Raising a lower bound with batches of operators: two C–H σ bonds and one empty orbital of [H₃C···H···CH₂CH=CH₂]⁺ with H1 1.12 Å from C2 and 1.79 Å from C6

The reacting complex [H₃C···H···CH₂CH=CH₂]⁺, with H1 1.12 Å from C2 and 1.79 Å from C6, in a straight line. Bond lengths in Å: C6–H9 1.09. We keep 4 electrons in 5 atom-centred combinations of RHF/6-31G orbitals, and freeze the other 28. They are 1 = s(H1), 2 = sp(C2→H1), 3 = sp(C6→H9), 4 = s(H9), 5 = p(C6).

Let a_p and b_p remove an up and a down electron from orbital p, and E_pq = a_p†a_q + b_p†b_q. Then H = Σ h_pq E_pq + ½ Σ (pq|rs) (E_pq E_rs − δ_qr E_ps) is defined by these rounded integrals, with h_pq = h_qp and (pq|rs) = (qp|rs) = (rs|pq). Any others are set to zero. That can drop small repulsion integrals, apart from their mean field, which we add to h. With that and the rounding, this H is only a model of the active space. Energies are in millihartree.
h11 = −1592, h22 = −1376, h33 = −1859, h44 = −1512, h55 = −1602, h12 = −432, h13 = −30, h14 = −9, h15 = 146, h23 = 2, h24 = 3, h25 = 5, h34 = −427, h35 = 98, h45 = −58
(11|11) = 863, (11|22) = 484, (11|33) = 302, (11|44) = 222, (11|55) = 327, (22|22) = 754, (22|33) = 196, (22|44) = 162, (22|55) = 207, (33|33) = 809, (33|44) = 495, (33|55) = 593, (44|44) = 832, (44|55) = 358, (55|55) = 590
(12|12) = 13, (15|15) = 6, (34|34) = 13, (35|35) = 64, (45|45) = 5
(11|12) = 18, (11|13) = −5, (11|14) = −3, (11|25) = −5, (11|35) = −34, (11|45) = −9, (22|12) = −4, (22|13) = −4, (22|15) = 3, (22|24) = −3, (22|25) = −9, (22|35) = −15, (22|45) = −4, (33|13) = −5, (33|14) = −2, (33|15) = 24, (33|23) = 6, (33|25) = −10, (33|34) = 6, (33|35) = −4, (44|12) = 2, (44|14) = −7, (44|15) = 9, (44|23) = 3, (44|25) = −3, (44|34) = 26, (44|35) = 14, (44|45) = 21, (55|15) = 18, (55|23) = 2, (55|25) = −9, (55|34) = −11, (55|35) = −6, (55|45) = −8
(13|35) = 5, (15|35) = 5, (23|35) = −2, (25|35) = 2, (34|45) = 3

E₀ is the lowest energy of this finite-basis H for N↑ = 2 up and N↓ = 2 down electrons. Write u_p = a_p†a_p and d_p = b_p†b_p for the occupations. ⟨H⟩ is linear in the moments, the expectation values of normal-ordered products, which make up the reduced density matrices (RDMs). As H is real, we can take the state to be real, so that a product and its adjoint have the same moment. We also average every state over exchanging up and down, so that ⟨d1⟩ = ⟨u1⟩ and so on. Minimizing ⟨H⟩ over all values of the moments that meet a chosen set of necessary conditions is a semidefinite program, and gives a lower bound (the variational 2-RDM method, or bootstrap).

The N-representability conditions that we impose are:
- Sum rules: ⟨(N↑ − 2)X⟩ = ⟨(N↓ − 2)X⟩ = 0, where X is 1, a_p†a_q or b_p†b_q.
- Box bounds: a product of occupations has a moment between 0 and 1, and any other moment is within ±0.5.
- ⟨A†A⟩ ≥ 0 for each single operator A that is a product of one or two creators or annihilators.
- The square O†O has ⟨O†O⟩ ≥ 0 for every real combination O of the operators in a chosen basis, so that their moment matrix ⟨A†B⟩ is positive semidefinite. It has a block for each way of changing N↑ and N↓, up to exchanging them: a†a (with b†b and 1), a†b, aa, ba, a†a†, a†b†, a and a†. Complete blocks give the P (pair), Q (hole pair) and G (particle–hole) conditions.

This H is small enough to diagonalize, so we do that first. To make a trial state, we take the main kets of the exact lowest state, and optimize and round their amplitudes. This trial state, which we don't normalize, gives an upper bound. In its kets, pq creates the singlet pair a_p†b_q† + a_q†b_p†, and pp creates a_p†b_p†.
ψ = 50|12 33⟩ + 46|12 34⟩ + 42|11 33⟩ + 41|22 33⟩ + 40|11 34⟩ + 37|22 34⟩ + 29|12 44⟩ + 25|11 44⟩ + 22|22 44⟩ − 17|25 33⟩ − 17|25 34⟩ − 16|15 34⟩ − 15|15 33⟩ − 12|25 44⟩ − 11|15 44⟩ − 3|12 55⟩ − 3|14 33⟩ − 3|22 55⟩ − 3|24 33⟩ + 3|33 55⟩ + 3|34 55⟩ + 3|44 55⟩ − 2|11 23⟩ − 2|11 24⟩ − 2|11 55⟩ + 2|13 22⟩ + 2|13 44⟩ + 2|14 22⟩ − 2|22 45⟩ + 2|23 44⟩ + |15 24⟩
Its energy is U ≈ −5922.947, and its correlation energy, counted from the determinant of its most occupied natural orbitals, is 31. The orbitals hold 0.95, 0.92, 1.21, 0.79 and 0.13 electrons. By the gap we mean U minus the lower bound, and by a gain or loss a rise or fall of the lower bound. We also solve with complete blocks beforehand, and use that bound and E₀ to judge our progress and decide when to stop.

We start from 60 operators, and add 10 by a quick search that, after each solve, takes the candidate with the highest estimated gain per operator. That gives this basis:
Complete blocks: a, a†
Block a†a: all but a1†a3, a1†a4, a1†a5, a2†a3, a2†a4, a2†a5, a3†a1, a4†a1, a4†a2, a5†a1, a5†a2, a5†a4, b1†b3, b1†b4, b2†b3, b2†b4, b3†b5, b4†b1, b4†b2, b4†b5, b5†b1, b5†b2, b5†b3 and b5†b4
Block a†b: a1†b1, a1†b2, a1†b5, a2†b1, a2†b2, a2†b4, a3†b3, a3†b4, a4†b3, a4†b4, a5†b5
Block aa: a2a1, a4a3
Block ba: b1a1, b2a1, b1a2, b2a2, b3a3, b4a3, b3a4, b4a4, b5a5
Block a†a†: a1†a2†, a3†a4†
Block a†b†: a1†b1†, a1†b2†, a2†b1†, a2†b2†, a3†b3†, a3†b4†, a4†b3†, a4†b4†, a5†b5†
The bound is then −5978.1.

For a large molecule, one solve for each operator is too slow, so here we add batches of up to 7. A candidate is an operator or small group that would give its block a negative eigenvalue at the minimizer, and its square is that of the lowest eigenvector. In each round we shortlist up to 80 candidates, by cheap estimates that use ψ. Choices are made before rounding, and ties or very near ties are broken arbitrarily. Gains, losses and computed bounds follow from the rounded gaps, so a very small gain or loss shows as zero. Moments, matrix entries, weights and other diagnostics are each rounded from unrounded values, so they can disagree in the last digits, or show as zero when small. Numbers are computed in floating point unless they are called proved. Proved bounds are rounded outwards, and the windows between them come from the printed numbers, as do percentages. By the minimizer we mean the optimal moments, taken near their analytic centre if they aren't unique.

If a square averages to −v at the minimizer, forcing it up to zero should raise the bound by about kv²/2, where k is its stiffness. A new operator often gains more than that, since it allows other squares too. One extra solve gives the stiffness of every square: 1/k = gᵀ(∇²Φ)⁻¹g, where g is the gradient of that average with respect to the independent moments, and Φ = −μ Σ log det is the interior-point solver's barrier, summed over the blocks and scalar inequalities, at the central path's point with μ = gap/200.

Candidates can overlap, if they push the minimizer the same way. With C_ij = g_iᵀ(∇²Φ)⁻¹g_j, the overlap of two is C_ij/√(C_ii C_jj), and a batch's joint estimate is the maximum of w·v − wᵀCw/2 over weights w ≥ 0. We fill batches in several ways: by violation per operator, by estimate per operator, by whatever adds most to the joint estimate per operator, and by estimate within each of the two most promising blocks, if that gives a full batch that is new. We then solve again for each batch and keep the best. The gains of single candidates and pairs are shown only for comparison, and the pairs are mostly those with the lowest and highest overlaps.

The dual solution is a certificate: it writes ⟨H⟩ as the bound plus nonnegative terms, such as weighted squares. A term's slack is its value in ψ, so the slacks add up to the gap and show where the bound, or ψ, falls short. In a tight certificate, an operator's square can therefore have a large weight only if the operator nearly annihilates ψ. A certificate's split into squares isn't unique, so squares that we quote in different places can come from different splits.

Round 1. The gap is 55.2.
Terms with most slack, taking at most one from each block: 17(0.5 − ⟨d4a1†a4⟩) has 9; the square of b3†b1 − 0.91 b1†b5 − 0.79 b3†b2 − 0.72 d1 + … with weight 66 has 8.
The candidates in any of the batches:
add | lowest eigenvector of the enlarged matrix | eigenvalue −v | eigenvector's square in ψ | k | kv²/2 | gain
a1†a4 | 0.7 a1†a4 + 0.4 d5 − 0.3 d1 + 0.3 d3 + … | −0.80 | 0.16 | 20 | 6.4 | 16.1
a4†a1 | 0.7 a4†a1 + 0.4 d5 − 0.3 d1 + 0.3 d3 + … | −0.79 | 0.14 | 18 | 5.6 | 14.6
b1†b4 | 0.7 b1†b4 + 0.4 u5 − 0.3 u1 + 0.3 u3 + … | −0.80 | 0.16 | 20 | 6.4 | 15.5
b2†b3 | 0.4 a3†a4 + 0.4 b2†b3 + 0.3 a2†a1 − 0.3 b2†b1 + … | −0.048 | 0.037 | 430 | 0.5 | 1.6
b3†b5 | 0.6 b3†b5 + 0.4 b2†b5 + 0.4 a3†a5 + 0.3 b1†b5 + … | −0.058 | 0.015 | 1800 | 3.0 | 4.0
b4†b1 | 0.7 b4†b1 + 0.4 u5 − 0.3 u1 + 0.3 u3 + … | −0.80 | 0.12 | 19 | 6.1 | 15.6
b5†b4 | 0.5 a3†a4 + 0.4 u4 − 0.4 u3 + 0.4 b5†b4 + … | −0.057 | 0.044 | 640 | 1.0 | 3.5
a1†b3 | 0.7 a4†b3 − 0.6 a1†b3 − 0.3 a2†b4 − 0.2 a4†b4 + … | −0.34 | 0.085 | 19 | 1.1 | 3.6
a1†b4 | 0.7 a1†b4 + 0.5 a4†b4 + 0.5 a1†b1 + 0.2 a3†b3 + … | −0.56 | 0.10 | 25 | 3.9 | 11.3
a3†b1 | 0.7 a3†b4 − 0.6 a3†b1 + 0.1 a4†b3 + 0.1 a4†b4 + … | −0.40 | 0.093 | 28 | 2.2 | 2.1
a4†b1 | 0.6 a4†b1 + 0.5 a4†b4 + 0.5 a1†b1 − 0.2 a4†b3 + … | −0.53 | 0.14 | 30 | 4.2 | 11.5
a4†b5 | 0.7 a1†b5 − 0.7 a4†b5 + 0.09 a4†b4 + 0.08 a1†b1 + … | −0.47 | 0.020 | 81 | 8.9 | 9.0
a5†b1 | 0.6 a5†b5 + 0.4 a5†b1 − 0.4 a1†b2 − 0.3 a2†b1 + … | −0.093 | 0.0035 | 150 | 0.6 | 4.3
a5†b2 | 0.6 a5†b5 + 0.4 a5†b2 − 0.4 a1†b2 − 0.3 a2†b1 + … | −0.090 | 0.0041 | 110 | 0.4 | 3.4
a5a3 | 0.8 a2a1 + 0.4 a5a3 − 0.3 a4a3 | −0.017 | 0.0031 | 15000 | 2.2 | 5.3
a5a4 | 0.9 a4a3 − 0.4 a5a4 | −0.0059 | 0.0010 | 52000 | 0.9 | 2.3
b4a1 | 0.7 b4a1 − 0.5 b4a4 − 0.5 b1a1 + 0.1 b2a1 + … | −0.59 | 0.10 | 39 | 6.8 | 11.8
b1a4 | 0.7 b1a4 − 0.5 b4a4 − 0.5 b1a1 + 0.1 b1a2 + … | −0.59 | 0.10 | 39 | 6.8 | 11.8
a4†b5† | 0.7 a3†b4† + 0.6 a4†b4† + 0.3 a3†b3† + 0.2 a4†b5† + … | −0.022 | 0.026 | 5300 | 1.3 | 2.6
Some pairs of them:
one | other | overlap | gain from both
a1†a4 | b1†b4 | 0.98 | 16.6
a5†b2 | b1a4 | −0.03 | 15.4
a5a3 | a4†b5† | −0.24 | 9.5
b4a1 | b1a4 | 1.00 | 11.8
The batches:
filled by | candidates | sum of estimates | joint estimate | gain
most violated | b4†b1; a1†a4; b1†b4; a4†a1; b4a1; b1a4; a1†b4 | 42.0 | 13 | 27.7
highest estimates | a4†b5; b4a1; b1a4; a1†a4; b1†b4; b4†b1; a4†a1 | 47.0 | 21 | 26.1
best joint estimate | a4†b5; a1†a4; b4†b1; b3†b5; a5a3; a4†b5†; a5a4 | 28.8 | 30 | 36.1
block a†a only | a1†a4; b1†b4; b4†b1; a4†a1; b3†b5; b5†b4; b2†b3 | 29.0 | 17 | 32.9
block a†b only | a4†b5; a4†b1; a1†b4; a3†b1; a1†b3; a5†b1; a5†b2 | 21.3 | 16 | 29.3
We keep a1†a4, b3†b5, b4†b1, a4†b5, a5a3, a5a4 and a4†b5†. The operator b4†b1 + 1.2 b3†b1 puts an electron into the bonding combination of s(H9) and sp(C6→H9), φ4 + 1.2φ3 (where φ_p is orbital p), which already holds 0.99 down electrons. So its square averages to only 0.013 in ψ, against 0.29 for b4†b1 alone. The new certificate has b4†b1 in the square of b3†b1 − 0.61 d3 + 0.61 b4†b1 − 0.27 b4†b3 + …, with weight 95, and its cross terms with b4†b1 supply −31 of the coefficient −120 of ⟨a1†a3⟩ in ⟨H⟩.

Round 2. The gap is 19.10.
Slack in each block or other part of the certificate, leaving out any that rounds to zero: a†a 12.7, a†b 1.3, aa 0.3, ba 1.8, a†b† 3.0.
Terms with most slack: the square of b1†b5 + 0.57 d1 + 0.34 b3†b2 − 0.34 d4 + … with weight 308 has 4.3; the square of a2†b2† + 0.9 a1†b1† + 0.79 a1†b2† + 0.79 a2†b1† + … with weight 104 has 2.4; the square of a1†b5 + 0.57 a3†b3 − 0.48 a3†b4 + 0.43 a1†b1 + … with weight 58 has 0.9.
The off-diagonal moments that lower the minimizer's energy most, relative to ψ, are ⟨a1†a5⟩ = −0.200 (−0.174 in ψ; coefficient 584 in ⟨H⟩, counting every term with this moment), ⟨a1†a3⟩ = 0.06 (0.02 in ψ; coefficient −120 in ⟨H⟩), ⟨a3†a5⟩ = −0.019 (−0.009 in ψ; coefficient 392 in ⟨H⟩) and ⟨a3†b3†b5a5⟩ = −0.043 (−0.017 in ψ; coefficient 128 in ⟨H⟩).
The candidates in any of the batches:
add | eigenvector | −v | in ψ | k | kv²/2 | gain
a1†a5 | 0.7 a1†a5 + 0.5 b2†b5 + 0.4 b1†b5 + 0.1 b3†b2 + … | −0.066 | 0.0072 | 48 | 0.10 | 1.03
a2†a3 | 0.5 b3†b5 − 0.5 a1†a4 − 0.5 a2†a3 + 0.2 a5†a3 + … | −0.051 | 0.010 | 91 | 0.12 | 1.09
a2†a5 | 0.7 a2†a5 + 0.5 b2†b5 + 0.4 b1†b5 + 0.1 a2†a1 + … | −0.076 | 0.0056 | 36 | 0.10 | 0.55
a5†a1 | 0.4 u5 + 0.4 a5†a1 + 0.4 b3†b5 + 0.3 d3 + … | −0.056 | 0.0093 | 81 | 0.13 | 5.47
b1†b3 | 0.3 u4 − 0.3 a4†a3 + 0.3 b3†b5 + 0.2 b1†b3 + … | −0.0074 | 0.012 | 7900 | 0.22 | 0.73
b4†b5 | 0.8 b4†b5 + 0.4 b1†b5 + 0.3 b4†b1 − 0.2 b3†b1 + … | −0.027 | 0.0072 | 2200 | 0.80 | 1.90
b5†b3 | 0.6 a4†a5 + 0.3 b3†b5 + 0.3 a3†a5 + 0.1 b5†b3 + … | −0.0072 | 0.017 | 14000 | 0.36 | 0.92
a5†b1 | 0.6 a5†b5 + 0.4 a5†b1 − 0.4 a1†b2 − 0.3 a2†b2 + … | −0.081 | 0.0039 | 36 | 0.12 | 1.76
a5†b2 | 0.6 a5†b5 + 0.4 a5†b2 − 0.4 a1†b2 − 0.3 a2†b2 + … | −0.077 | 0.0042 | 27 | 0.08 | 1.49
a3a1 | 0.9 a5a3 − 0.4 a3a1 + 0.3 a4a3 − 0.1 a2a1 + … | −0.018 | 0.0028 | 10000 | 1.6 | 2.62
a4a1 | 0.8 a5a3 − 0.5 a4a1 + 0.3 a4a3 − 0.05 a2a1 + … | −0.016 | 0.0037 | 8700 | 1.1 | 1.47
a3a2 | 0.6 a5a3 − 0.4 a2a1 − 0.4 a3a2 + 0.4 a5a4 + … | −0.013 | 0.0030 | 6000 | 0.51 | 1.28
b3a1 | 0.5 b1a1 − 0.5 b5a5 − 0.4 b2a1 − 0.2 b3a1 + … | −0.0092 | 0.0048 | 13000 | 0.55 | 2.17
b5a2 | 0.7 b5a2 − 0.6 b4a4 + 0.3 b4a3 + 0.3 b3a4 + … | −0.069 | 0.0020 | 2.8 | 0.01 | 0.28
b1a3 | 0.5 b1a1 − 0.5 b5a5 − 0.4 b1a2 − 0.2 b1a3 + … | −0.0092 | 0.0048 | 13000 | 0.55 | 2.17
b2a5 | 0.7 b2a5 − 0.6 b4a4 + 0.3 b4a3 + 0.3 b3a4 + … | −0.069 | 0.0020 | 2.8 | 0.01 | 0.28
a1†b4† | 0.7 a3†b4† + 0.5 a4†b4† + 0.4 a3†b3† + 0.1 a1†b4† + … | −0.0041 | 0.0092 | 1400 | 0.01 | 0.00
a5†b4† | 0.6 a4†b4† + 0.5 a3†b4† + 0.5 a4†b3† + 0.05 a5†b4† + … | −0.0013 | 0.0047 | 320000 | 0.27 | 0.35
Some pairs of them:
one | other | overlap | gain from both
a2†a3 | a5†a1 | −0.82 | 6.85
a3a1 | b5a2 | 0.00 | 2.89
b3a1 | b1a3 | 1.00 | 2.18
b5a2 | b2a5 | 1.00 | 0.91
The batches:
filled by | candidates | sum of estimates | joint estimate | gain
most violated | a5†b1; a5†b2; a2†a5; b5a2; b2a5; a1†a5; a5†a1 | 0.55 | 0.42 | 8.98
highest estimates | a3a1; a4a1; b4†b5; b3a1; b1a3; a3a2; b5†b3 | 5.47 | 3.0 | 7.64
best joint estimate | a3a1; a3a2; b3a1; b5†b3; a5†b4†; a5†b1; a1†b4† | 3.42 | 3.6 | 8.27
block a†a only | b4†b5; b5†b3; b1†b3; a5†a1; a2†a3; a2†a5; a1†a5 | 1.83 | 2.4 | 11.55
We keep a1†a5, a2†a3, a2†a5, a5†a1, b1†b3, b4†b5 and b5†b3.

Round 3. The gap is 7.55.
Slack by part: a†a 5.8, a†b 0.3, ba 0.9, a†b† 0.6.
Terms with most slack: the square of u1 + 0.94 u2 − 0.58 d3 − 0.55 + … with weight 473 has 1.6; the square of a2†b2† + 0.86 a1†b1† + 0.79 a1†b2† + 0.78 a2†b1† + … with weight 72 has 0.41.
The candidates in any of the batches:
add | eigenvector | −v | in ψ | k | kv²/2 | gain
a1†a3 | 0.5 a1†a3 − 0.3 a1†a4 − 0.3 b4†b5 + 0.3 a2†a3 + … | −0.015 | 0.0032 | 1500 | 0.17 | 0.51
a2†a4 | 0.6 a2†a4 − 0.4 b3†b4 + 0.3 b1†b5 − 0.3 a2†a3 + … | −0.039 | 0.0038 | 1.2 | <0.01 | 0.17
a3†a1 | 0.5 a3†a1 − 0.4 b4†b5 − 0.3 a4†a5 − 0.3 b3†b2 + … | −0.0056 | 0.0036 | 11000 | 0.17 | 0.20
a4†a1 | 0.5 a4†a5 + 0.4 a4†a1 + 0.4 b4†b5 + 0.4 b4†b1 + … | −0.0079 | 0.0041 | 8000 | 0.25 | 0.28
a4†a2 | 0.5 a4†a2 − 0.5 b1†b5 + 0.4 a3†a2 − 0.3 b3†b4 + … | −0.040 | 0.0047 | 3.3 | <0.01 | 0.18
a5†a2 | 0.5 b3†b5 + 0.5 a5†a2 − 0.4 a5†a1 + 0.2 b3†b4 + … | −0.028 | 0.0048 | 110 | 0.04 | 1.05
b1†b4 | 0.5 b1†b4 − 0.4 b1†b3 + 0.4 u5 + 0.2 a5†a1 + … | −0.015 | 0.0052 | 1800 | 0.20 | 0.56
b2†b3 | 0.5 b2†b3 + 0.5 b1†b3 − 0.4 u5 − 0.2 b3†b4 + … | −0.012 | 0.0056 | 2100 | 0.15 | 0.44
b2†b4 | 0.5 b2†b4 + 0.4 b1†b3 + 0.4 a1†a5 − 0.3 a3†a4 + … | −0.032 | 0.0071 | 1.8 | <0.01 | 0.13
b4†b2 | 0.6 b4†b2 − 0.5 a1†a5 − 0.3 a3†a4 − 0.2 b4†b1 + … | −0.050 | 0.0048 | 1.8 | <0.01 | 0.15
b5†b1 | 0.3 d5 + 0.3 a1†a4 + 0.3 b5†b1 − 0.3 d2 + … | −0.0040 | 0.0044 | 18000 | 0.14 | 0.61
b5†b2 | 0.5 a3†a5 + 0.3 d5 + 0.3 b5†b2 + 0.3 a3†a4 + … | −0.017 | 0.0048 | 560 | 0.08 | 0.71
a3†b5 | 0.5 a3†b5 − 0.5 a2†b2 + 0.4 a4†b5 − 0.4 a5†b5 + … | −0.015 | 0.0017 | 1700 | 0.19 | 0.31
a3a1 | 0.7 a2a1 − 0.4 a5a4 − 0.4 a5a3 + 0.4 a3a1 + … | −0.0026 | 0.00084 | 59000 | 0.20 | 0.29
b3a1 | 0.5 b2a2 − 0.4 b5a5 − 0.4 b1a1 + 0.09 b3a1 + … | −0.0024 | 0.00063 | 160000 | 0.46 | 0.95
b5a1 | 0.7 b5a1 − 0.6 b4a3 + 0.4 b3a3 + 0.1 b2a2 + … | −0.019 | 0.0010 | 420 | 0.08 | 0.65
b1a3 | 0.5 b2a2 − 0.4 b5a5 − 0.4 b1a1 + 0.09 b1a3 + … | −0.0024 | 0.00063 | 160000 | 0.46 | 0.95
b5a3 | 0.6 b2a1 − 0.5 b1a2 + 0.4 b5a3 − 0.3 b1a1 + … | −0.0067 | 0.0032 | 2400 | 0.05 | 0.47
b5a4 | 0.6 b1a2 − 0.6 b5a4 − 0.4 b1a1 − 0.3 b2a2 + … | −0.027 | 0.0073 | 7.0 | <0.01 | 0.12
b1a5 | 0.7 b1a5 − 0.6 b3a4 + 0.4 b3a3 + 0.1 b2a2 + … | −0.019 | 0.0010 | 420 | 0.08 | 0.65
b3a5 | 0.6 b1a2 − 0.5 b2a1 + 0.4 b3a5 − 0.3 b1a1 + … | −0.0067 | 0.0032 | 2400 | 0.05 | 0.47
b4a5 | 0.6 b2a1 − 0.6 b4a5 − 0.4 b1a1 − 0.3 b2a2 + … | −0.027 | 0.0073 | 7.0 | <0.01 | 0.12
a5†b4† | 0.6 a3†b3† + 0.5 a4†b4† + 0.5 a3†b4† + 0.03 a5†b4† + … | −0.00056 | 0.0016 | 730000 | 0.11 | 0.09
Some pairs of them:
one | other | overlap | gain from both
a1†a3 | b3a5 | −0.04 | 1.16
b5a1 | b1a5 | 1.00 | 0.67
b5a4 | b4a5 | 1.00 | 0.13
b5a4 | a5†b4† | −0.27 | 0.24
The batches:
filled by | candidates | sum of estimates | joint estimate | gain
most violated | b4†b2; a4†a2; a2†a4; b2†b4; a5†a2; b5a4; b4a5 | 0.04 | 0.05 | 1.97
highest estimates | b3a1; b1a3; a4†a1; a3a1; a3†b5; b1†b4; a3†a1 | 1.93 | 1.4 | 2.35
best joint estimate | b3a1; a1†a3; a3a1; a4†a1; a3†b5; a5†b4†; b5†b1 | 1.52 | 1.6 | 2.52
block ba only | b3a1; b1a3; b5a1; b1a5; b5a3; b3a5; b5a4 | 1.18 | 0.59 | 2.32
block a†a only | a4†a1; b1†b4; a3†a1; a1†a3; b2†b3; b5†b1; b5†b2 | 1.16 | 0.50 | 2.36
We keep a1†a3, a4†a1, b5†b1, a3†b5, a3a1, b3a1 and a5†b4†. The new certificate has b5†b1 in the square of d1 − 0.69 u3 + 0.65 d2 − 0.32 b5†b1 + …, with weight 170, and its cross terms with b5†b1 supply 75 of the coefficient 96 of ⟨d3a1†a5⟩ in ⟨H⟩.

Round 4. The gap is 5.03.
Slack by part: a†a 3.4, a†b 0.2, aa 0.2, ba 0.5, a†b† 0.7.
The candidates in any of the batches:
add | eigenvector | −v | in ψ | k | kv²/2 | gain
a2†a4 | 0.6 a2†a4 − 0.4 b3†b4 − 0.4 b4†b5 − 0.3 d4 + … | −0.035 | 0.0057 | 0.75 | <0.01 | 0.05
a4†a2 | 0.6 a4†a2 − 0.4 b1†b5 + 0.4 b2†b5 − 0.3 a4†a1 + … | −0.057 | 0.0043 | 1.8 | <0.01 | 0.05
b2†b4 | 0.5 b2†b4 + 0.4 b1†b3 − 0.4 a3†a4 − 0.4 a4†a5 + … | −0.031 | 0.0075 | 1.0 | <0.01 | 0.06
b4†b2 | 0.6 b4†b2 − 0.4 a1†a5 + 0.4 a2†a5 − 0.2 b4†b1 + … | −0.060 | 0.0049 | 1.7 | <0.01 | 0.05
a1†b3 | 0.6 a3†b3 + 0.4 a4†b4 + 0.4 a1†b2 + 0.2 a1†b3 + … | −0.0046 | 0.0051 | 1300 | 0.01 | 0.07
a2†b5 | 0.7 a2†b5 − 0.5 a4†b5 − 0.4 a3†b5 + 0.2 a4†b4 + … | −0.014 | 0.0024 | 0.51 | <0.01 | 0.08
a3†b1 | 0.6 a2†b2 − 0.4 a2†b1 − 0.4 a3†b5 − 0.3 a3†b1 + … | −0.0022 | 0.0019 | 7300 | 0.02 | 0.04
a4†b2 | 0.6 a3†b5 − 0.5 a4†b4 − 0.4 a3†b4 − 0.4 a4†b2 + … | −0.014 | 0.0044 | 330 | 0.03 | 0.06
a5†b1 | 0.6 a1†b1 + 0.5 a1†b5 − 0.4 a5†b5 − 0.3 a5†b1 + … | −0.0017 | 0.0010 | 57000 | 0.08 | 0.13
a5†b3 | 0.4 a1†b2 − 0.4 a1†b1 − 0.4 a3†b5 + 0.07 a5†b3 + … | −0.0012 | 0.0020 | 7100 | 0.01 | 0.02
a5†b4 | 0.4 a1†b2 − 0.4 a3†b5 − 0.4 a1†b1 + 0.09 a5†b4 + … | −0.0014 | 0.0021 | 7400 | 0.01 | 0.03
a5a1 | 0.8 a4a3 + 0.6 a5a1 − 0.3 a2a1 + 0.1 a5a3 + … | −0.00055 | 0.00038 | 59000 | 0.01 | 0.03
a3a2, a4a2 | 0.7 a5a3 − 0.5 a3a2 + 0.4 a5a4 + 0.3 a4a2 + … | −0.0014 | 0.0015 | 53000 | 0.05 | 0.14
a4a2 | 0.5 a2a1 − 0.5 a4a3 + 0.5 a5a3 + 0.1 a4a2 + … | −0.00021 | 0.00046 | 590000 | 0.01 | 0.03
b5a1 | 0.6 b5a1 + 0.5 b5a5 − 0.4 b1a2 + 0.3 b2a2 + … | −0.0031 | 0.00064 | 39000 | 0.19 | 0.39
b5a2 | 0.7 b5a2 − 0.7 b4a4 + 0.2 b4a3 + 0.2 b3a3 + … | −0.018 | 0.0011 | 30 | <0.01 | 0.02
b1a3 | 0.6 b4a3 − 0.6 b3a4 − 0.4 b2a1 + 0.05 b1a3 + … | −0.00017 | 0.000081 | 930000 | 0.01 | 0.01
b5a3 | 0.5 b2a1 − 0.5 b1a2 − 0.4 b1a1 + 0.3 b5a3 + … | −0.0027 | 0.0012 | 6200 | 0.02 | 0.12
b5a4 | 0.6 b5a4 − 0.5 b1a2 + 0.6 b2a2 + 0.1 b1a1 + … | −0.046 | 0.010 | 3.6 | <0.01 | 0.04
b1a5 | 0.6 b1a5 + 0.5 b5a5 + 0.3 b2a2 − 0.3 b2a1 + … | −0.0031 | 0.00075 | 30000 | 0.14 | 0.38
b2a5 | 0.7 b2a5 − 0.7 b4a4 + 0.2 b3a3 + 0.2 b3a4 + … | −0.018 | 0.0011 | 22 | <0.01 | 0.01
b3a5 | 0.7 b3a5 − 0.4 b1a1 + 0.4 b2a2 + 0.3 b1a2 + … | −0.0085 | 0.00061 | 1400 | 0.05 | 0.17
b4a5 | 0.7 b4a5 + 0.5 b2a2 − 0.5 b2a1 + 0.2 b3a1 + … | −0.056 | 0.0007 | 3.6 | 0.01 | 0.04
Some pairs of them:
one | other | overlap | gain from both
a4†a2 | b4†b2 | 1.00 | 0.06
a2†b5 | a5†b4 | 0.01 | 0.11
b5a1 | b3a5 | −0.11 | 0.58
b5a4 | b4a5 | 1.00 | 0.05
The batches:
filled by | candidates | sum of estimates | joint estimate | gain
most violated | b4†b2; a4†a2; b4a5; b5a4; a2†a4; b2†b4; b2a5 | 0.01 | 0.01 | 0.25
highest estimates | b5a1; b1a5; a5†b1; b3a5; a4†b2; a3a2, a4a2 | 0.54 | 0.35 | 0.93
best joint estimate | b5a1; b3a5; a4a2; a4†b2; a5†b1; a5a1; b1a3 | 0.38 | 0.36 | 0.86
block ba only | b5a1; b1a5; b3a5; b5a3; b1a3; b4a5; b5a2 | 0.42 | 0.28 | 1.02
block a†b only | a5†b1; a4†b2; a3†b1; a1†b3; a5†b4; a5†b3; a2†b5 | 0.16 | 0.12 | 0.47
We keep b5a1, b5a2, b1a3, b5a3, b1a5, b3a5 and b4a5. The operator b1a3 + 2.7 b5a3 takes an electron from the combination of orbitals φ1 + 2.7φ5, which holds only 0.002 down electrons. So its square averages to only 0.0054 in ψ, against 0.29 for b1a3 alone. The new certificate has b1a3 in the square of b5a3 − 0.46 b4a3 + 0.35 b3a5 + 0.33 b1a3 + …, with weight 142, and its cross terms with b1a3 supply all of the coefficient 96 of ⟨d3a1†a5⟩ in ⟨H⟩.

Round 5. The gap is 4.01.
Terms with most slack: the square of d2 + 0.87 u4 + 0.87 d4 + 0.84 a3†a4 + … with weight 83 has 0.8; the square of a2†b2† + 0.85 a1†b1† + 0.78 a1†b2† + 0.78 a2†b1† + … with weight 123 has 0.39.
Off the diagonal, the energy is lowered most by ⟨a1†a5⟩ = −0.180 (−0.174 in ψ; coefficient 584 in ⟨H⟩), ⟨u1a3†a5⟩ = 0.007 (0.000 in ψ; coefficient −136 in ⟨H⟩), ⟨a1†a3⟩ = 0.030 (0.025 in ψ; coefficient −120 in ⟨H⟩) and ⟨a3†b3†b5a5⟩ = −0.022 (−0.017 in ψ; coefficient 128 in ⟨H⟩).
The candidates in any of the batches:
add | eigenvector | −v | in ψ | k | kv²/2 | gain
a2†a4 | 0.6 a2†a4 − 0.4 b3†b4 − 0.3 b2†b1 + 0.3 d5 + … | −0.016 | 0.0029 | 0.38 | <0.01 | 0.03
a3†a1 | 0.4 a4†a5 + 0.4 b2†b5 + 0.3 a3†a1 + 0.3 a3†a5 + … | −0.00027 | 0.0021 | 250000 | 0.01 | 0.02
a4†a2 | 0.6 a4†a2 − 0.3 b4†b3 + 0.3 a3†a2 − 0.3 d3 + … | −0.016 | 0.0024 | 0.33 | <0.01 | 0.08
b2†b4 | 0.5 b2†b4 − 0.4 a3†a4 + 0.4 b1†b3 − 0.3 a2†a1 + … | −0.013 | 0.0044 | 0.51 | <0.01 | 0.03
b4†b2 | 0.6 b4†b2 − 0.3 a4†a3 − 0.3 u3 − 0.3 a1†a2 + … | −0.016 | 0.0029 | 0.31 | <0.01 | 0.09
a1†b3 | 0.5 a1†b2 − 0.4 a1†b1 − 0.4 a3†b5 + 0.1 a1†b3 + … | −0.0014 | 0.0015 | 11000 | 0.01 | 0.01
a3†b1 | 0.6 a2†b2 − 0.4 a3†b5 + 0.4 a5†b5 − 0.3 a3†b1 + … | −0.0015 | 0.00080 | 17000 | 0.02 | 0.04
a3†b2 | 0.6 a4†b4 + 0.5 a3†b5 + 0.4 a3†b2 + 0.3 a3†b4 + … | −0.0082 | 0.0025 | 0.80 | <0.01 | 0.06
a4†b2 | 0.8 a3†b5 − 0.3 a2†b2 − 0.3 a5†b5 − 0.3 a4†b2 + … | −0.0031 | 0.0023 | 3900 | 0.02 | 0.06
a5†b1 | 0.5 a5†b5 − 0.5 a3†b4 − 0.4 a2†b2 + 0.3 a5†b1 + … | −0.0010 | 0.00066 | 56000 | 0.03 | 0.05
a5†b3 | 0.5 a1†b2 − 0.4 a3†b5 − 0.4 a1†b1 + 0.06 a5†b3 + … | −0.0016 | 0.0018 | 14000 | 0.02 | 0.02
a5†b4 | 0.5 a1†b2 − 0.4 a3†b5 − 0.4 a1†b1 + 0.08 a5†b4 + … | −0.0016 | 0.0018 | 15000 | 0.02 | 0.03
a3a2 | 0.8 a2a1 − 0.5 a5a4 − 0.3 a5a3 + 0.3 a3a2 + … | −0.00051 | 0.00071 | 150000 | 0.02 | 0.10
a4a2 | 0.6 a2a1 + 0.6 a5a3 − 0.4 a3a1 + 0.1 a4a2 + … | −0.00023 | 0.00056 | 520000 | 0.01 | 0.03
b3a2 | 0.5 b5a5 + 0.5 b3a2 + 0.5 b4a5 − 0.4 b3a1 + … | −0.010 | 0.0027 | 7.6 | <0.01 | 0.19
b4a2 | 0.5 b4a2 − 0.4 b3a4 − 0.4 b2a1 + 0.4 b4a5 + … | −0.015 | 0.0029 | 0.45 | <0.01 | 0.08
b2a4 | 0.5 b2a4 − 0.5 b4a3 − 0.4 b1a2 − 0.4 b1a3 + … | −0.013 | 0.0034 | 0.42 | <0.01 | 0.07
a1†b5† | 0.5 a1†b1† + 0.5 a1†b2† + 0.3 a2†b2† − 0.1 a1†b5† + … | −0.00040 | 0.0011 | 96000 | 0.01 | 0.08
Some pairs of them:
one | other | overlap | gain from both
a2†a4 | b2†b4 | 1.00 | 0.06
a4†a2 | b4†b2 | 1.00 | 0.09
a3†b1 | a5†b3 | −0.09 | 0.08
a4a2 | b4a2 | 0.00 | 0.12
The batches:
filled by | candidates | sum of estimates | joint estimate | gain
most violated | a2†a4; b4†b2; a4†a2; b4a2; b2†b4; b2a4; b3a2 | 0.00 | <0.01 | 0.40
highest estimates | a5†b1; a3a2; a3†b1; a5†b4; a4†b2; a5†b3; a4a2 | 0.14 | 0.10 | 0.31
best joint estimate | a5†b1; a3a2; a5†b3; a4†b2; a1†b5†; a4a2; a3†a1 | 0.12 | 0.12 | 0.37
block a†b only | a5†b1; a3†b1; a5†b4; a4†b2; a5†b3; a1†b3; a3†b2 | 0.12 | 0.08 | 0.20
We keep a2†a4, a4†a2, b2†b4, b4†b2, b3a2, b4a2 and b2a4. The operator a4†a2 + 1.2 a3†a2 puts an electron into the bonding combination of s(H9) and sp(C6→H9), φ4 + 1.2φ3, which already holds 0.99 up electrons. So its square averages to only 0.013 in ψ, against 0.28 for a4†a2 alone.

Round 6. The gap is 3.61.
The candidates in any of the batches:
add | eigenvector | −v | in ψ | k | kv²/2 | gain
a3†a1 | 0.3 a1†a5 + 0.3 a3†a5 + 0.3 b2†b5 + 0.2 a3†a1 + … | −0.00011 | 0.0014 | 830000 | 0.01 | 0.01
a5†a2 | 0.4 a1†a2 − 0.3 a5†a2 − 0.3 b1†b5 + 0.3 b2†b5 + … | −0.0011 | 0.0013 | 69000 | 0.04 | 0.19
a5†a4 | 0.5 b4†b5 − 0.4 b3†b5 + 0.3 b4†b1 − 0.3 a5†a4 + … | −0.00073 | 0.0017 | 160000 | 0.04 | 0.10
b1†b4 | 0.3 a1†a5 + 0.3 b4†b5 + 0.3 u1 + 0.2 b1†b4 + … | −0.00014 | 0.0016 | 230000 | <0.01 | 0.01
b2†b3 | 0.4 b1†b5 + 0.4 d1 + 0.3 a1†a2 − 0.2 b2†b3 + … | −0.00015 | 0.0013 | 260000 | <0.01 | 0.01
b5†b2 | 0.4 a1†a5 − 0.4 b1†b2 + 0.3 b5†b2 − 0.2 a2†a5 + … | −0.0011 | 0.0012 | 72000 | 0.04 | 0.21
b5†b4 | 0.5 a3†a5 − 0.4 a4†a5 − 0.3 a4†a1 + 0.3 b5†b4 + … | −0.00073 | 0.0015 | 180000 | 0.05 | 0.10
a2†b5 | 0.5 a2†b5 + 0.5 a3†b4 + 0.3 a1†b5 + 0.3 a2†b1 + … | −0.00065 | 0.00033 | 76000 | 0.02 | 0.04
a5†b1 | 0.7 a5†b5 − 0.5 a3†b4 + 0.2 a5†b1 − 0.2 a4†b3 + … | −0.00056 | 0.00055 | 140000 | 0.02 | 0.03
a5†b2 | 0.6 a3†b4 − 0.5 a5†b5 + 0.4 a1†b5 − 0.3 a5†b2 + … | −0.0010 | 0.00075 | 41000 | 0.02 | 0.04
a5a1, a4a2 | 0.7 a2a1 + 0.4 a5a3 − 0.4 a4a3 − 0.3 a5a1 + … | −0.00034 | 0.00047 | 310000 | 0.02 | 0.07
b4a1 | 0.4 b4a5 − 0.4 b4a4 + 0.4 b4a1 − 0.3 b1a1 + … | −0.00064 | 0.00083 | 120000 | 0.02 | 0.05
a1†b3† | 0.6 a2†b2† + 0.5 a1†b1† + 0.4 a1†b2† + 0.011 a1†b3† + … | −0.000017 | 0.0011 | 5500000 | <0.01 | 0.00
a1†b5†, a2†b5† | 0.6 a2†b2† + 0.5 a1†b1† + 0.4 a2†b1† + 0.4 a1†b2† + … | −0.0010 | 0.00064 | 540000 | 0.27 | 0.34
a3†b5† | 0.4 a4†b4† + 0.4 a3†b3† + 0.4 a3†b4† + 0.05 a3†b5† + … | −0.000027 | 0.00090 | 2800000 | <0.01 | 0.00
a5†b1†, a5†b2† | 0.6 a2†b2† + 0.5 a1†b1† + 0.4 a1†b2† + 0.4 a2†b1† + … | −0.0010 | 0.00064 | 540000 | 0.27 | 0.34
a5†b3† | 0.4 a4†b4† + 0.4 a3†b3† + 0.4 a4†b3† + 0.05 a5†b3† + … | −0.000027 | 0.00090 | 2800000 | <0.01 | 0.00
Some pairs of them:
one | other | overlap | gain from both
b2†b3 | a1†b5†, a2†b5† | −0.01 | 0.34
a5a1, a4a2 | a1†b5†, a2†b5† | −0.14 | 0.46
a1†b5†, a2†b5† | a5†b1†, a5†b2† | 1.00 | 0.53
a3†b5† | a5†b3† | 1.00 | 0.01
The batches:
filled by | candidates | sum of estimates | joint estimate | gain
most violated | a5†a2; b5†b2; a5†b2; b5†b4; a5†a4; a2†b5; b4a1 | 0.23 | 0.10 | 0.43
highest estimates | a1†b5†, a2†b5†; a5†b1†, a5†b2†; b5†b4; b5†b2; a5†a4 | 0.67 | 0.32 | 0.77
best joint estimate | a1†b5†, a2†b5†; a5†a4; a5a1, a4a2; b5†b4; a5†b1 | 0.40 | 0.37 | 0.67
block a†b† only | a1†b5†, a2†b5†; a5†b1†, a5†b2†; a3†b5†; a5†b3†; a1†b3† | 0.54 | 0.25 | 0.55
block a†a only | b5†b4; b5†b2; a5†a4; a5†a2; a3†a1; b2†b3; b1†b4 | 0.18 | 0.08 | 0.36
We keep a5†a4, b5†b2, b5†b4, a1†b5†, a2†b5†, a5†b1† and a5†b2†. The operator b5†b2 − b5†b1 takes an electron from the antibonding combination of sp(C2→H1) and s(H1), φ2 − φ1, which holds only 0.008 down electrons. So its square averages to only 0.016 in ψ, against 0.46 for b5†b2 alone. The new certificate has b5†b2 in the square of u1 − 0.59 d2 + 0.54 b2†b1 + 0.38 b5†b2 − 0.34 b5†b1 + …, with weight 97.

With 42 operators added, the bound is −5925.782 and the gap is 2.835. We stop here, because little is left to gain in this way.

Gains from completing one block: a†a → 0.024; a†b → 0.141; aa → 0.244; ba → 0.043; a†a† → 0.000; a†b† → 0.012.
Completing every block, which gives all of P, Q and G, would leave a gap of 2.343. Adding the T1 and T2 conditions as well, ⟨O†O + OO†⟩ ≥ 0 for every cubic O, would leave 1.391.

The sum-of-squares certificate for the conditions that we chose, rounded to rational numbers and verified in exact arithmetic, proves E₀ ≥ −5925.782. These are some of its main squares:
weight | operator | slack
556 | b2a2 − 0.36 b1a2 − 0.35 b2a1 + 0.2 b1a5 + … | 0.16
482 | b1a1 − 0.78 b1a2 + 0.18 b5a2 + 0.08 b4a3 + … | 0.07
318 | b4a3 − 0.61 b3a4 − 0.31 b5a5 − 0.28 b4a4 + … | 0.05
267 | u4 + 0.74 a3†a4 − 0.58 d3 + 0.55 d4 + … | 0.30
252 | u2 + 0.68 u1 − 0.41 a2†a1 − 0.56 + … | 0.38
168 | a2†b2† + 0.92 a1†b1† + 0.8 a1†b2† + 0.8 a2†b1† + … | 0.11
The operator b2a2 − b1a2 takes an electron from the antibonding combination of sp(C2→H1) and s(H1), φ2 − φ1, which holds only 0.008 down electrons. So its square averages to only 0.011 in ψ, against 0.17 for b2a2 alone.

With the trial state, we have proved −5925.782 ≤ E₀ ≤ −5922.947, a window of 2.835, or 9.1% of ψ's correlation energy. Our earlier diagonalization gave E₀ ≈ −5924.338, so the lower bound is off by 1.444 and the upper by 1.391.